Energy bounds for the spin-½ Heisenberg–Ising chain with period-doubling bonds

An infinite chain has spins Sₙ of length ½ (ħ = 1). A bond of type A adds Sₙ·Sₙ₊₁ to H, and one of type B adds 0.5 SᶻₙSᶻₙ₊₁. The letters are those of the infinite word that A → AB, B → AA generates. Bound the ground-state energy per site, e.

Bounds are rounded outwards (lower ones down, upper ones up). Gaps come from the printed bounds.

The word begins ABAAABABABAAABAAABAAABAB. The letter counts transform by [[1, 2], [1, 0]], with leading eigenvalue 2, so A and B have frequencies 2/3 and 1/3. Counting longer words in the substituted ones gives theirs likewise. Share each term equally among the windows of three spins that hold it. H is the sum of the windows' operators, so e is at least the mean of their lowest levels.

bonds | frequency | operator | lowest level
AA | 1/3 | 0.5 S₁·S₂ + 0.5 S₂·S₃ | −0.5
AB | 1/3 | 0.5 S₁·S₂ + 0.25 Sᶻ₂Sᶻ₃ | −(2 + √17)/16 ≈ −0.3827
BA | 1/3 | 0.25 Sᶻ₁Sᶻ₂ + 0.5 S₂·S₃ | −(2 + √17)/16 ≈ −0.3827

So e ≥ −0.4218.

On four spins equal shares give −0.4234. Shares may depend on the word, if they still add up along the chain. These optimized and rounded ones do better:

bonds | frequency | operator | lowest level
AAA | 1/6 | 0.3 S₁·S₂ + 0.4 S₂·S₃ + 0.3 S₃·S₄ | −(5 + 2√7)/20 ≈ −0.5146
AAB | 1/6 | 0.3 S₁·S₂ + 0.7 S₂·S₃ + 0.25 Sᶻ₃Sᶻ₄ | −0.5764
ABA | 1/3 | 0 | 0
BAA | 1/6 | 0.25 Sᶻ₁Sᶻ₂ + 0.7 S₂·S₃ + 0.3 S₃·S₄ | −0.5764
BAB | 1/6 | 0.25 Sᶻ₁Sᶻ₂ + S₂·S₃ + 0.25 Sᶻ₃Sᶻ₄ | −(2 + √17)/8 ≈ −0.7654

So e ≥ −0.4055.

On five spins equal shares give −0.4100. These optimized and rounded ones do better:

bonds | frequency | operator | lowest level
AAAB | 1/6 | 0.25 S₁·S₂ + 0.5 S₂·S₃ + 0.75 S₃·S₄ + 0.25 Sᶻ₄Sᶻ₅ | −0.8157
AABA | 1/6 | 0 | 0
ABAA | 1/6 | 0 | 0
ABAB | 1/6 | 0.25 Sᶻ₂Sᶻ₃ + 0.5 S₃·S₄ | −(2 + √17)/16 ≈ −0.3827
BAAA | 1/6 | 0.25 Sᶻ₁Sᶻ₂ + 0.75 S₂·S₃ + 0.5 S₃·S₄ + 0.25 S₄·S₅ | −0.8157
BABA | 1/6 | 0.5 S₂·S₃ + 0.25 Sᶻ₃Sᶻ₄ | −(2 + √17)/16 ≈ −0.3827

So e ≥ −0.3995.

From above, cut the chain into blocks in symmetrized ground states, so that cut bonds average to zero. For example, open blocks have ground energies −0.750 for A, −0.125 for B, −1.616 for AAA, −1.090 for AAB, −1.508 for ABA and −0.809 for BAB. Optimized cuts give e ≤ −0.37499 for blocks of up to 2 spins, −0.3949 for 4, −0.3955 for 6, −0.3960 for 8, −0.3961 for 10, −0.3964 for 12 and −0.3964 for 14. With up to six, the main blocks are ABAAA (38% of the spins), AAABA (37%) and AAA (17%). After 10 substitutions A and B become blocks of 1024 and 1024 spins that tile the chain with the frequencies of A and B. On them, matrix-product states of bond dimension 16 have energies of at most −406.61 and −406.61, so the mean energy over the mean length gives e ≤ −0.39708.

In the optimized lower bounds below, each window may pass to the next any operator on their common spins, which can beat the shares printed above. A gap is the distance to −0.39708, as a fraction of |e| ≈ 0.39708.

spins | words | equal shares | gap | optimized | gap | time
3 | 3 | −0.4218 | 6.2% | −0.4218 | 6.2% | 0.07 s
4 | 5 | −0.4234 | 6.6% | −0.4050 | 2.0% | 0.2 s
5 | 6 | −0.4100 | 3.3% | −0.3986 | 0.38% | 0.6 s
6 | 8 | −0.410 | 3.3% | −0.3984 | 0.33% | 0.9 s
7 | 10 | −0.4058 | 2.2% | −0.39751 | 0.11% | 13 s

Hence −0.39751 ≤ e ≤ −0.39708. The lower bound comes from the optimized windows of seven spins in this table, by a separate certificate that is not printed.